Local energies for the quantum Blume–Capel model on a triangle

The bonds ⟨ij⟩ are 1–2, 1–3, 2–3. For spins 1, H = Σ J SᵢᶻSⱼᶻ + Σ D (Sᵢᶻ)² − Σ h Sᵢˣ. Enclose the lowest eigenvalue E₀ for
  (a) J = 1; D = 1; h = 2
  (b) J = −3; D = 3; h = 2
  (c) J = −3; D = 4; h = 2

Bounds are rounded outwards (lower ones down, upper ones up). Percentages come from the rounded numbers as printed.

(a) To avoid roots, write each coefficient as ψ times √2 for every site with Sᶻ = 0. No off-diagonal element is positive, so by Perron–Frobenius some ground state is nonnegative and has every symmetry. Up to the site permutations (1 2 3) and (1 2), and flipping all spins, the amplitudes (with their weights) are ψ₁ on ↑↑↑ (2), ψ₂ on ↑↑0 (12), ψ₃ on ↑↑↓ (6), ψ₄ on ↑00 (24), ψ₅ on ↑0↓ (12), ψ₆ on 000 (8). The weight w counts the configurations that share an amplitude, times 2 for each site with Sᶻ = 0. H is symmetric for the squared norm Σ wψ², and ⟨H⟩ = Σ wψ(Hψ)/Σ wψ². On the amplitudes, H acts as
  (Hψ)₁ = 6ψ₁ − 6ψ₂
  (Hψ)₂ = −ψ₁ + 3ψ₂ − ψ₃ − 4ψ₄
  (Hψ)₃ = −2ψ₂ + 2ψ₃ − 4ψ₅
  (Hψ)₄ = −2ψ₂ + ψ₄ − 2ψ₅ − 2ψ₆
  (Hψ)₅ = −2ψ₃ − 4ψ₄ + ψ₅
  (Hψ)₆ = −6ψ₄
The row sums are 0, −3, −4, −5, −5, −6, so E₀ ≥ −6 (Gershgorin).

For any positive ψ, the lowest level is a weighted average of the entry-by-entry ratios Hψ/ψ, as the overlap of ψ with that nonnegative ground state shows. So the least ratio is a lower bound (Barta), while ⟨H⟩ is an upper bound. ψ = (2, 3, 4, 4, 4, 5) gives Hψ = (−6, −13, −14, −20, −20, −24), with ratios of about −3, −4.33, −3.5, −5, −5, −4.8. The least gives E₀ ≥ −5, and ⟨H⟩ = (−24 − 468 − 336 − 1920 − 960 − 960)/(8 + 108 + 96 + 384 + 192 + 200) = −1167/247 ≤ −4.7246.

ψ = (6, 10, 12, 15, 15, 19) gives Hψ = (−24, −48, −56, −73, −69, −90), with ratios of about −4, −4.8, −4.67, −4.87, −4.6, −4.74. The least gives E₀ ≥ −73/15 ≥ −4.8667, and ⟨H⟩ = (−288 − 5760 − 4032 − 26280 − 12420 − 13680)/(72 + 1200 + 864 + 5400 + 2700 + 2888) ≤ −4.7592.

ψ = (11, 18, 21, 27, 26, 34) gives Hψ = (−42, −86, −98, −129, −124, −162), with ratios of about −3.82, −4.78, −4.67, −4.78, −4.77, −4.76. The least gives E₀ ≥ −43/9 ≥ −4.7778, and ⟨H⟩ = (−924 − 18576 − 12348 − 83592 − 38688 − 44064)/(242 + 3888 + 2646 + 17496 + 8112 + 9248) ≤ −4.7605.

Hence −4.7778 ≤ E₀ ≤ −4.7605, a gap of 0.36% of the trial energy's depth below the best unsymmetrized configuration (at 0). Numerically (uncertified) E₀ ≈ −4.7612, so the lower bound has 96% of the slack.

(b) Now
  (Hψ)₁ = −6ψ₂
  (Hψ)₂ = −ψ₁ + 3ψ₂ − ψ₃ − 4ψ₄
  (Hψ)₃ = −2ψ₂ + 12ψ₃ − 4ψ₅
  (Hψ)₄ = −2ψ₂ + 3ψ₄ − 2ψ₅ − 2ψ₆
  (Hψ)₅ = −2ψ₃ − 4ψ₄ + 9ψ₅
  (Hψ)₆ = −6ψ₄
The row sums are −6, −3, 6, −3, 3, −6, so E₀ ≥ −6.

ψ = (5, 3, 1, 3, 2, 5) gives Hψ = (−18, −9, −2, −11, 4, −18), with ratios of about −3.6, −3, −2, −3.67, 2, −3.6. The least gives E₀ ≥ −11/3 ≥ −3.6667, and ⟨H⟩ = (−180 − 324 − 12 − 792 + 96 − 720)/(50 + 108 + 6 + 216 + 48 + 200) = −483/157 ≤ −3.0764.

ψ = (9, 5, 2, 5, 2, 9) gives Hψ = (−30, −16, 6, −17, −6, −30), with ratios of about −3.33, −3.2, 3, −3.4, −3, −3.33. The least gives E₀ ≥ −17/5 = −3.4, and ⟨H⟩ = (−540 − 960 + 72 − 2040 − 144 − 2160)/(162 + 300 + 24 + 600 + 48 + 648) = −962/297 ≤ −3.2390.

ψ = (71, 39, 10, 41, 15, 75) gives Hψ = (−234, −128, −18, −135, −49, −246), with ratios of about −3.30, −3.28, −1.8, −3.29, −3.27, −3.28. The least gives E₀ ≥ −234/71 ≥ −3.2958, and ⟨H⟩ = (−33228 − 59904 − 1080 − 132840 − 8820 − 147600)/(10082 + 18252 + 600 + 40344 + 2700 + 45000) ≤ −3.2781.

Hence −3.2958 ≤ E₀ ≤ −3.2781, a gap of 0.54% of the trial energy's depth below the best unsymmetrized configuration (at 0). Numerically E₀ ≈ −3.2789, so the lower bound has 95% of the slack.

(c) Now
  (Hψ)₁ = 3ψ₁ − 6ψ₂
  (Hψ)₂ = −ψ₁ + 5ψ₂ − ψ₃ − 4ψ₄
  (Hψ)₃ = −2ψ₂ + 15ψ₃ − 4ψ₅
  (Hψ)₄ = −2ψ₂ + 4ψ₄ − 2ψ₅ − 2ψ₆
  (Hψ)₅ = −2ψ₃ − 4ψ₄ + 11ψ₅
  (Hψ)₆ = −6ψ₄
The row sums are −3, −1, 9, −2, 5, −6, so E₀ ≥ −6.

ψ = (2, 2, 1, 2, 1, 4) gives Hψ = (−6, −1, 7, −6, 1, −12), with ratios −3, −0.5, 7, −3, 1, −3. The least gives E₀ ≥ −3, and ⟨H⟩ = (−24 − 24 + 42 − 288 + 12 − 384)/(8 + 48 + 6 + 96 + 12 + 128) = −333/149 ≤ −2.2348.

ψ = (5, 4, 1, 6, 2, 14) gives Hψ = (−9, −10, −1, −16, −4, −36), with ratios of about −1.8, −2.5, −1, −2.67, −2, −2.57. The least gives E₀ ≥ −8/3 ≥ −2.6667, and ⟨H⟩ = (−90 − 480 − 6 − 2304 − 96 − 4032)/(50 + 192 + 6 + 864 + 48 + 1568) = −876/341 ≤ −2.5689.

ψ = (22, 20, 5, 31, 10, 72) gives Hψ = (−54, −51, −5, −80, −24, −186), with ratios of about −2.45, −2.55, −1, −2.58, −2.4, −2.58. The least gives E₀ ≥ −31/12 ≥ −2.5834, and ⟨H⟩ = (−2376 − 12240 − 150 − 59520 − 2880 − 107136)/(968 + 4800 + 150 + 23064 + 1200 + 41472) ≤ −2.5721.

Hence −2.5834 ≤ E₀ ≤ −2.5721, a gap of 0.44% of the trial energy's depth below the best unsymmetrized configuration (at 0). Numerically E₀ ≈ −2.5726, so the lower bound has 96% of the slack.